A two-electron InN quantum dot in a magnetic field

Two electrons move in a continuous plane with ħω₀ = 2 meV of parabolic confinement and a perpendicular field of 2 T. InN is modelled by one band with m* = 0.07, dielectric constant 15 and |g*| = 1.7, taking 1 hartree = 27211.4 meV and μ_B = 0.057884 meV/T as exact. Is the ground state a singlet or a triplet?

Bounds on ε, on energies and on the fields at which levels change order are rounded outwards (lower ones down, upper ones up). Percentages come from the printed bounds.

In meV, ½ħω_c = 0.057884 × 2/0.07 = 1.65383, ħω = √(2² + 1.65383²) = 2.59522, and the effective hartree is 27211.4 × 0.07/15² = 8.46577. So the relative motion is p² + r²/4 + λ/r with λ = √(8.46577/2.59522) = 1.80612. If λ/r raises its lowest level of angular momentum m by ε, the energy is 2.59522(2 + m + ε) − 1.65383m, less 1.7 × 0.057884 × 2 = 0.19681 for the triplets of odd m. Only m ≥ 0 can win.

In the free state, Bazley gives ε ≥ min(λ/⟨r⟩, 2), and first order ε ≤ λ⟨r⟩/(2m + 1). The tangent 1/r ≥ 3/2a − r²/2a³ leaves an oscillator.
m | ⟨r⟩ | Bazley | a | tangent | first order
0 | √(π/2) | 1.441 | 1.8 | 1.5051 + 1(√0.3806 − 1), so 1.122 | 2.264
1 | (3/2)√(π/2) | 0.960 | 2.2 | 1.2314 + 2(√0.6608 − 1), so 0.857 | 1.132
2 | (15/8)√(π/2) | 0.768 | 2.6 | 1.04199 + 3(√0.79448 − 1), so 0.715 | 0.849

Now let f be that state times n powers of r. Rayleigh–Ritz gives upper bounds, and the inner projection λ/r ≥ λ|g⟩⟨g|r|g⟩⁻¹⟨g|, on the functions g = (free Hamiltonian − energy)f, gives lower ones.
m | at λ = 0 | simple bounds | n = 8
0 | 5.190 | [8.930, 11.067] | [9.32499, 9.32500]
1 | 5.935 | [8.426, 8.873] | [8.63269, 8.63270]
2 | 7.073 | [9.066, 9.277] | [9.18848, 9.18849]
The tangent at a = 2.9 puts m = 3 above 9.442 even with the Zeeman term, and rises by about 0.74 for each further m. So the ground state is the m = 1 triplet, with the m = 2 singlet 0.55578 to 0.55580 meV higher. The simple bounds already decide among the listed m.

The first five m have these energies at other fields, where a higher m may lie lower.
B (T) | ħω | λ | m = 0 | m = 1 | m = 2 | m = 3 | m = 4
0 | √(4 + 0²) = 2.000 | 2.057 | [7.514, 7.515] | [8.343, 8.344] | [9.847, 9.848] | [11.567, 11.568] | [13.383, 13.384]
0.5 | √(4 + 0.4135²) = 2.042 | 2.036 | [7.645, 7.646] | [8.034, 8.035] | [9.209, 9.210] | [10.505, 10.506] | [11.998, 11.999]
1 | √(4 + 0.8269²) = 2.164 | 1.978 | [8.021, 8.022] | [8.013, 8.014] | [8.927, 8.928] | [9.873, 9.874] | [11.117, 11.118]
3 | √(4 + 2.481²) = 3.187 | 1.630 | [11.067, 11.068] | [9.795, 9.796] | [10.137, 10.138] | [10.184, 10.185] | [10.949, 10.950]
4 | √(4 + 3.3077²) = 3.8653 | 1.480 | [13.014, 13.015] | [11.233, 11.234] | [11.445, 11.446] | [11.205, 11.206] | [11.894, 11.895]
6 | √(4 + 4.961²) = 5.349 | 1.258 | [17.135, 17.136] | [14.463, 14.464] | [14.547, 14.548] | [13.862, 13.863] | [14.529, 14.530]

These selected pairs of levels provably change order:
m | n | between (T) | width/upper end | time
0 and 1 | 2 | 0.952 and 1.020 | 6.7% | 0.32 s
0 and 1 | 3 | 0.98945 and 0.98980 | 0.035% | 0.26 s
0 and 1 | 4 | 0.98953 and 0.98955 | 0.0020% | 0.25 s
1 and 3 | 8 | 3.92199 and 3.92200 | 0.00025% | 0.28 s